Grand potential of free fermions on the hexagonal close-packed lattice with two types of bond at T = 1

The infinite hexagonal close-packed lattice has sites A and B in each cell (r₁,r₂,r₃). With a bare letter meaning cell 0, the bonds of type 1 are the translates of A–A(1,0,0), A–A(0,1,0), A–A(1,−1,0), A–B, A–B(1,0,0), A–B(0,1,0), A–B(0,0,−1), A–B(1,0,−1) and A–B(0,1,−1); those of type 2 are the translates of B–B(1,0,0), B–B(0,1,0) and B–B(1,−1,0). Spinless fermions hop with the one-particle matrix h, whose elements are −2 on type 1 and −1 on type 2, at zero chemical potential. With Boltzmann's constant 1, bound W = −T ln 2 − Ω, where Ω is the grand potential per site.

Bounds are rounded outwards (lower ones down, upper ones up), and the gaps between them come from the printed numbers.

Over h's eigenvalues ε, Ω = ⟨ε⟩/2 − T⟨ln 2cosh(ε/2T)⟩. So W is the mean of g(x) = ln cosh((1/2)√x) over the spectrum of x = h². As a sum of T ln(1 + x/ν²) over Matsubara frequencies ν, g has derivatives of alternating sign. The absolute entries of h map the site weights (4, 3) to (84, 66), at most 22 times as much, so x ≤ 484.

Summing the squares in a row of hᵏ gives the diagonal of h²ᵏ.
At A, h²: 12×2² = 48; h⁴: 48² + 6×16² + 14×12² + 6×8² + 12×6² + 18×4² = 6960.
At B, h²: 6×2² + 6×1² = 30; h⁴: 30² + 14×12² + 6×10² + 12×6² + 12×4² + 6×2² + 6×1² = 4170.

For k = 0, 1, …, the moments mₖ = ⟨xᵏ⟩ begin 1, 39, 5565, 1369452, 413336205, 137136358194, 48167467476888. The means of (484 − x)xᵏ begin 445, 13311, 1324008, 249478563, 62918365026, 18206529889008.

A Gauss, Radau or Lobatto rule replaces the spectrum by a few weighted nodes with the same moments up to order K, fixing none, one or both ends of x's range as nodes. The others are the roots of a polynomial that is orthogonal under the weight which vanishes at those ends. The rule integrates a Hermite interpolant of g, whose remainder has one sign, so rules with a node at 0 give lower bounds and the others upper bounds.
K = 1: Lobatto gives (445/484) g(0) + (39/484) g(484), so W ≥ 0.830.
   Gauss gives g(39), so W ≤ 2.432.
K = 2: Radau gives 0.7267 g(0) + (507/1855) g(1855/13), so W ≥ 1.442.
   Radau gives 0.9800 g(29.91) + 0.02001 g(484) ≈ 2.005 + 0.206, so W ≤ 2.211.
K = 3: Lobatto gives 0.6429 g(0) + 0.3480 g(99.47) + 0.009058 g(484) ≈ 0 + 1.494 + 0.093, so W ≥ 1.587.
   Gauss, from the roots of 1348x² − 384139x + 7479801, gives 0.925995 g(21.022) + 0.0740046 g(263.95) ≈ 1.4904 + 0.5499, so W ≤ 2.041.
K = 4: Radau, from the roots of x² − 378.7584x + 18931.75, gives 0.5137 g(0) + 0.44717 g(59.253) + 0.03913 g(319.5) ≈ 0 + 1.4113 + 0.3226, so W ≥ 1.733.
   Radau, from the roots of x² − 226.68x + 3805.4, gives 0.8969 g(18.26) + 0.09897 g(208.4) + 0.004127 g(484) ≈ 1.307 + 0.646 + 0.043, so W ≤ 1.996.

Gaps are relative to the last row's midpoint, W ≈ 1.86, and some odd K are skipped.
K | W ≥ | W ≤ | gap/W
5 | 1.776 | 1.946 | 9.1%
6 | 1.814 | 1.926 | 6.0%
7 | 1.826 | 1.900 | 4.0%
8 | 1.838 | 1.889 | 2.7%
10 | 1.849 | 1.873 | 1.3%
12 | 1.855 | 1.867 | 0.65%
14 | 1.8586 | 1.8640 | 0.29%
These rules and 14 exact moments took 0.4 s. The high-temperature series begins with about 4.875 − 28.98 + 475.5 − 10892 ≈ −10441, with growing terms. Over a range of T, K = 8 gives:
T | W ≥ | W ≤
4 | 0.970400 | 0.970439
2 | 1.4475 | 1.4521
1 | 1.838 | 1.889
1/2 | 2.064 | 2.199
1/4 | 2.177 | 2.371

Now reverse the hopping's sign on the A–A(1,−1,0) and B–B(1,0,0) bonds.
At A, h²: 12×2² = 48; h⁴: 48² + 2×16² + 2×12² + 10×8² + 4×6² + 22×4² + 8×2² = 4272.
At B, h²: 6×2² + 6×1² = 30; h⁴: 30² + 2×12² + 2×10² + 4×8² + 8×6² + 16×4² + 14×2² + 6×1² = 2250.
The moments become 1, 39, 3261, 371820, 50354829, 7592002354, …, first differing at m₂. With the same K for both models, it takes K = 5 to prove that this lowers Ω, by W ≥ 1.986 against the old bound, W ≤ 1.946.